Band gap of a local-pseudopotential model of virtual-crystal Ga0.5Al0.5As in the zincblende structure

The lattice is face-centred cubic (F4̄3m), with a = 5.65 Å. In conventional axes, a primitive cell has Ga0.5Al0.5 at (0, 0, 0), and As at (1/4, 1/4, 1/4). Reciprocal vectors G = (h, j, l) have integer entries that are all even or all odd, and a position τ has phase G·τ = 2π(hτ₁ + jτ₂ + lτ₃).

In eV, an electron has H = 4.71 |k + G|² + V, where |G|² = h² + j² + l², with no spin–orbit coupling and no cutoff on G. V(G) is the mean of w exp(−iG·τ) over the two atoms' positions τ. The model's form factors w vanish except at these G and their images under symmetry:

G | G² | w of Ga0.5Al0.5 | w of As
(1, 1, 1) | 3 | −2.11 | −4.01
(2, 0, 0) | 4 | −1.41 | −2.9
(2, 2, 0) | 8 | 0.46 | 0.03
(3, 1, 1) | 11 | 0.88 | 0.88

The lowest four bands Eₙ(k) are filled. Bound the gap Δ = min E₅(k) − max E₄(k) over the whole zone.

Bounds on V, |k| and the bands are rounded outwards (lower ones down, upper ones up), and scaled squared distances up. Unless stated otherwise, percentages and bounds on Δ come from the printed numbers.

Each species' structure factor gives the Fourier coefficients:

G | count | Σ exp(−iG·τ), Ga0.5Al0.5 | Σ exp(−iG·τ), As | V(G)
(1, 1, 1) | 8 | 1 | i | −1.055 − 2.005i
(2, 0, 0) | 6 | 1 | −1 | 0.745
(2, 2, 0) | 12 | 1 | 1 | 0.245
(3, 1, 1) | 24 | 1 | −i | 0.44 − 0.44i

With their counts, the sizes add up to about 40.5, and subdividing the cell proves V ≥ −17.1. Symmetry and time reversal leave 1/48 of the zone, a polyhedron with corners Γ = (0, 0, 0), L = (1/2, 1/2, 1/2), X = (1, 0, 0), U = (1, 1/4, 1/4), K = (3/4, 3/4, 0) and W = (1, 1/2, 0). There |k| ≤ 1.119, so beyond a cutoff H ≥ d(G) = 4.71(|G| − 1.119)² − 17.1. Once every d exceeds 15, the Ritz matrix minus Σ V|G⟩⟨G|V/(d − 15) over omitted waves (Schur) is a lower matrix, whose levels below 15 eV are lower bounds. Where a coarse search puts the edges, the two matrices give:

waves | next G² | least d | E₄ at Γ | E₅ at X
27 | 11 | 6 | ≤ 9.03, no lower bound | ≤ 11.07, no lower bound
59 | 16 | 22 | [8.48, 8.73] | [10.27, 10.64]
137 | 27 | 61 | [8.655, 8.672] | [10.540, 10.558]
283 | 43 | 122 | [8.665098, 8.665157] | [10.54809, 10.54823]

With 283 waves, the main points of the zone have these levels.

k | levels for V = 0 | lower bands, roughly | E₄ | E₅
Γ | 0, 14.13 (×8) | −3.3, 8.7, 8.7 | [8.66, 8.67] | [10.90, 10.91]
L | 3.53 (×2), 12.95 (×6) | −1.8, 2.8, 7.8 | [7.76, 7.77] | [10.75, 10.76]
X | 4.71 (×2), 9.42 (×4) | −1.1, 2.7, 6.4 | [6.41, 6.42] | [10.54, 10.55]
W | 5.89 (×4), 15.31 (×4) | −1.1, 3.0, 5.5 | [5.81, 5.82] | [13.53, 13.54]
U | 5.30 (×3), 10.01 (×2) | −1.2, 3.0, 5.3 | [6.78, 6.79] | [11.13, 11.15]

In between, H(k) − 4.71|k|² is affine in k. So on a tetrahedron, the top Ritz value in the centre's four valence states is convex, and its corner values bound E₄ from above. For E₅, add to the lower matrix a large multiple of the projector on the centre's four lowest states. That has rank four, so the least eigenvalue μ is still at most E₅. For any point c, μ − 4.71|k − c|² is concave in k, so its least value at the corners bounds the whole cell. With rounded entries, twelve tetrahedra give E₅ ≥ 9.68:

corners (worst 6 cells) | μ there | c | 4.71 × squared distance to c | least difference
(1/2, 1/4, 0), L, U, W | 12.18, 9.81, 10.64, 13.05 | (0.63, 0.43, 0.43) | 1.11, 0.13, 0.96, 1.54 | 9.68
(1/2, 1/4, 0), L, K, W | 12.20, 9.81, 10.72, 13.02 | (0.56, 0.56, 0.38) | 1.15, 0.11, 1.03, 1.61 | 9.69
(1/2, 1/8, 1/8), L, U, (1/2, 1/4, 0) | 11.64, 9.94, 10.74, 12.05 | (0.64, 0.43, 0.43) | 0.97, 0.14, 0.92, 1.12 | 9.80
(1/2, 1/4, 0), X, U, W | 12.21, 9.81, 10.69, 13.35 | X | 1.48, 0, 0.59, 1.18 | 9.81
(3/8, 3/8, 0), L, K, (1/2, 1/4, 0) | 12.51, 9.96, 11.05, 12.24 | (0.55, 0.55, 0.4) | 1.05, 0.08, 1.14, 1.19 | 9.88
(1/2, 1/8, 1/8), X, U, (1/2, 1/4, 0) | 11.61, 9.94, 10.93, 12.08 | X | 1.33, 0, 0.59, 1.48 | 9.94

Conversely, E₄ ≥ 8.665098 at Γ and E₅ ≤ 10.54578 at about (0.930, 0, 0), found by the bisection below, so Δ ≤ 1.880682. The slack is the distance to that, as a share of its size. Now bisect the worst cell repeatedly, each half keeping its parent's bound if that is better. Here the corner values and distances aren't rounded.

tetrahedra | max E₄ ≤ | min E₅ ≥ | Δ ≥ | slack | time
3 + 3 | 12.57 | 8.81 | −3.76 | 300% | 1.0 s
12 + 12 | 10.06 | 9.69 | −0.37 | 120% | 5.6 s
50 + 50 | 8.83 | 10.28 | 1.45 | 23% | 23 s
200 + 200 | 8.6678 | 10.5427 | 1.8749 | 0.31% | 80 s
600 + 600 | 8.66516 | 10.54560 | 1.88044 | 0.013% | 230 s

So 1.88044 ≤ Δ ≤ 1.880682 eV in this model. Before rounding, the cutoff's uncertainty in the two levels behind the upper bound makes up 97% of this interval. Discarding the cells whose bounds rule them out puts the maximum within 0.059 of Γ and the minimum within 0.14 of (0.93, 0, 0), up to symmetry, so the gap is indirect. The direct gap at Γ is at least 10.90507 − 8.665157 = 2.239913.

Measured from E₄ at Γ, band 5 at three of these points depends on the form factors as follows.

w set to 0 at | Γ | L | X
no shell | [2.23, 2.25] | [2.08, 2.10] | [1.87, 1.89]
G² = 3 | [0.00, 0.01] | [−0.64, −0.63] | [−3.94, −3.93]
G² = 4 | [2.18, 2.19] | [1.30, 1.31] | [0.71, 0.72]
G² = 8 | [1.44, 1.45] | [1.71, 1.72] | [1.79, 1.80]
G² = 11 | [0.00, 0.01] | [0.07, 0.08] | [0.42, 0.43]